A one-dimensional cluster A₆B with contact forces

The real line holds six bosons A of mass 3 and one particle B of mass 2. H = Σpᵢ²/2mᵢ + Σgᵢⱼδ(xᵢ − xⱼ) over 21 pairs (ħ = 1), where g(AA) = −3 and g(AB) = −1. Is A₆B stable, and where is the bottom E of its spectrum?

Decimal bounds, including those on the margin of stability, are rounded outwards (lower ones down, upper ones up). Percentages come from the printed bounds.

A pair of reduced mass μ has the cusp exp(−κ|x|), with κ = −μg: κ(AA) = 3 × 3/2 = 9/2 and κ(AB) = 1 × 6/5 = 6/5. So A₂ is bound at −½ × 9/2 × 3 = −27/4 and AB is bound at −½ × 6/5 × 1 = −3/5.

Hall–Post: the internal kinetic energy is the sum of the pairs' relative ones with weights (mᵢ + mⱼ)/20, and each weight divides that pair's energy. That gives E ≥ −15 × (27/4)/(3/10) − 6 × (3/5)/(1/4) = −3519/10 = −351.9000.

Barta: E is at least the least Hψ/ψ of any positive ψ. The product ψ of the 21 cusps cancels every δ, and decays in each gap at the rate a = Σκ of the pairs spanning it. With vᵢ = −∂ᵢ ln ψ/mᵢ, the four orderings up to reflection have
ordering | a | v | Hψ/ψ = −Σ½mv² | probability
AAAAAAB | 237/10, 192/5, 441/10, 204/5, 57/2, 36/5 | −79/10, −49/10, −19/10, 11/10, 41/10, 71/10, 18/5 | −18723/200 − 7203/200 − 1083/200 − 363/200 − 5043/200 − 15123/200 − 324/25 = −5013/20 | 0.6122
AAAAABA | 237/10, 192/5, 441/10, 204/5, 57/2, 237/10 | −79/10, −49/10, −19/10, 11/10, 41/10, 12/5, 79/10 | −18723/200 − 7203/200 − 1083/200 − 363/200 − 5043/200 − 144/25 − 18723/200 = −5229/20 | 0.1860
AAAABAA | 237/10, 192/5, 441/10, 204/5, 192/5, 237/10 | −79/10, −49/10, −19/10, 11/10, 6/5, 49/10, 79/10 | −18723/200 − 7203/200 − 1083/200 − 363/200 − 36/25 − 7203/200 − 18723/200 = −26793/100 | 0.1380
AAABAAA | 237/10, 192/5, 441/10, 441/10, 192/5, 237/10 | −79/10, −49/10, −19/10, 0, 19/10, 49/10, 79/10 | −18723/200 − 7203/200 − 1083/200 − 1083/200 − 7203/200 − 18723/200 = −27009/100 | 0.0638
The least value, in AAABAAA, proves E ≥ −27009/100 = −270.0900. The probabilities go as 1/Πa, halved for AAABAAA with no separate mirror image, and averaging with their unrounded values gives E ≤ −117891/460 ≤ −256.2847.

The v need not be a gradient. Squaring ∂ᵢ + mᵢvᵢ proves E ≥ −max Σ½mv² whenever the separation speeds of two neighbours, before and after their exchange, add up to at least −2g: 6 for AA and 2 for AB. The optimum rounds to this, with v reversed and negated in mirror images.
ordering | v | Σ½mv²
AAAAAAB | −7.98, −4.98, −1.98, 1.02, 4.02, 7.02, 4.29 | 256.7277
AAAAABA | −7.9, −4.9, −1.9, 1.1, 4.1, 2.86, 7.59 | 256.66675
AAAABAA | −7.82, −4.82, −1.82, 1.18, 1.43, 4.67, 7.67 | 256.636
AAABAAA | −7.75, −4.75, −1.75, 0, 1.75, 4.75, 7.75 | 257.0625
In AAAAAAB, for instance, AA has 2 × 3 = 6 and AB has −2.73 + 4.73 = 2 with AAAAABA. Hence E ≥ −257.0625.

For an upper bound, let the rate in a gap depend freely on the two groups that it separates: a = 23.6 for A–A₅B, 8.4 for B–A₆, 38.4 for A₂–A₄B, 29.3 for AB–A₅, 44.2 for A₃–A₃B and 41.2 for A₂B–A₄.
ordering | probability | v | Σ½mv² | contacts Σga
AAAAAAB | 0.5701 | −118/15, −74/15, −29/15, 1, 119/30, 209/30, 4.2 | 250.5 | −70.8 − 115.2 − 132.6 − 123.6 − 87.9 − 8.4 = −538.5
AAAAABA | 0.2029 | −118/15, −74/15, −29/15, 1, 119/30, 2.85, 118/15 | 261.0 | −70.8 − 115.2 − 132.6 − 123.6 − 29.3 − 23.6 = −495.1
AAAABAA | 0.1548 | −118/15, −74/15, −29/15, 1, 1.4, 74/15, 118/15 | 267.7 | −70.8 − 115.2 − 132.6 − 41.2 − 38.4 − 70.8 = −469
AAABAAA | 0.0722 | −118/15, −74/15, −29/15, 0, 29/15, 74/15, 118/15 | 269.9 | −70.8 − 115.2 − 44.2 − 44.2 − 115.2 − 70.8 = −460.4
The unrounded entries give E ≤ −256.6112, and sums of 3, 8 and 24 such functions, which lack in–out correlation between identical particles, give −256.6218, −256.6299 and −256.6353 (0.94 s).

Against E ≤ −256.6353, relative gaps are 37% for Hall–Post, 5.2% for Barta and 0.035% for the unrounded v, whose bound is −256.7253 (20 ms). Uncertified, the optimum's multipliers (and the trial state) give probability 0.555 (0.568) to AAAAAAB, 0.209 (0.204) to AAAAABA and 0.161 (0.156) to AAAABAA, the trial state's three likeliest orderings, while ⟨δ⟩ is 10.65 (10.64) for AA and 5.71 (5.70) for AB.

The same bound on the fragments gives thresholds of −945/4 for B + A₆, at least −149.2503 for A + A₅B, −678/5 for AB + A₅, at least −83.4003 for A₂ + A₄B, at least −76.5752 for A₂B + A₄ and at least −59.1753 for A₃ + A₃B. So A₆B is stable, by at least 20.3853 and at most 20.4753, against B + A₆.